Counting the bound states of a sech-type well in four-dimensional hyperbolic space

A particle in four-dimensional hyperbolic space of curvature −1 has H = −∇² + V with V = −12 sech²r + 10 sech⁴r (ħ²/2m = 1), where r is the distance from a fixed point. How many levels E₀ < E₁ < … lie below the continuum among radial states? Also enclose the highest of them.

Bounds are rounded outwards (lower ones down, upper ones up). Gaps and percentages come from the rounded numbers as printed.

All levels below are those among radial states. Here ∇²ψ = ψ″ + 3ψ′ coth r, with weight sinh³r. Put y = sech²r ∈ (0, 1], so that y′ = −2y tanh r, tanh²r = 1 − y and V = 10y² − 12y. The continuum starts at 9/4, which is also the min–max value of any level that doesn't exist.

The Pöschl–Teller potential V₀ = −12y has levels eₙ = 9/4 − (3/2 − 2n)² for n < 3/4, and a continuum from 9/4. Since
  V − V₀ = 10y² ≥ 0
min–max gives E₁ ≥ 9/4. So there is at most one level among radial states.

Take ψ = (1 − y/2)φ with φ = (sech r)^(9/4), so that ψ′/φ = (17y/8 − 9/4) tanh r. Averaging over the normalized φ², ⟨yⁿ⁺¹⟩/⟨yⁿ⟩ = (4n + 3)/(4n + 11), so ⟨y⟩ = 3/11, ⟨y²⟩ = 7/55, ⟨y³⟩ = 7/95 and ⟨y⁴⟩ = 21/437. Then
  norm = ⟨1 − y + y²/4⟩ = 1 − 3/11 + 7/220 = 167/220
  kinetic = ⟨81/16 − 117y/8 + 901y²/64 − 289y³/64⟩ = 81/16 − 351/88 + 6307/3520 − 2023/6080 = 385/152
  potential = ⟨−12y + 22y² − 13y³ + 5y⁴/2⟩ = −36/11 + 14/5 − 91/95 + 105/874 = −12599/9614
and E₀ ≤ (385/152 − 12599/9614)/(167/220) < 1.6104. That is below 9/4, so the count among radial states is exactly one.

For real W(r), integrating ‖ψ′ + Wψ‖² by parts gives H = A†A + U, with A = d/dr + W and U = V + div W − W², where div W = W′ + 3W coth r. As A†A ≥ 0, E₀ ≥ inf U, and a number lies under U if the difference can be written with no negative term. With W = (a + by) tanh r, U = 3a − a² + (a² − 2ab + a + b − 12)y + (2ab − b² + 3b + 10)y² + b²y³, and inf U is largest near a = 2.31 and b = −1.27. For W = (37/16 − 5y/4) tanh r,
  div W = 111/16 + 17y/16 − 15y²/4 and W² = 1369/256 − 2849y/256 + 235y²/32 − 25y³/16
  U = 407/256 + 49y/256 − 35y²/32 + 25y³/16
  U − 407/256 = 49y/256 − 35y²/32 + 25y³/16 = (25/16)y(y − 7/20)² ≥ 0
so E₀ ≥ 407/256 > 1.5898.

So 1.5898 ≤ E₀ ≤ 1.6104, a gap of 3.2% of its binding energy (0.642). Numerically (uncertified) E₀ ≈ 1.60846. On the same scale the lower bound misses it by 2.9%, and the upper by 0.30%.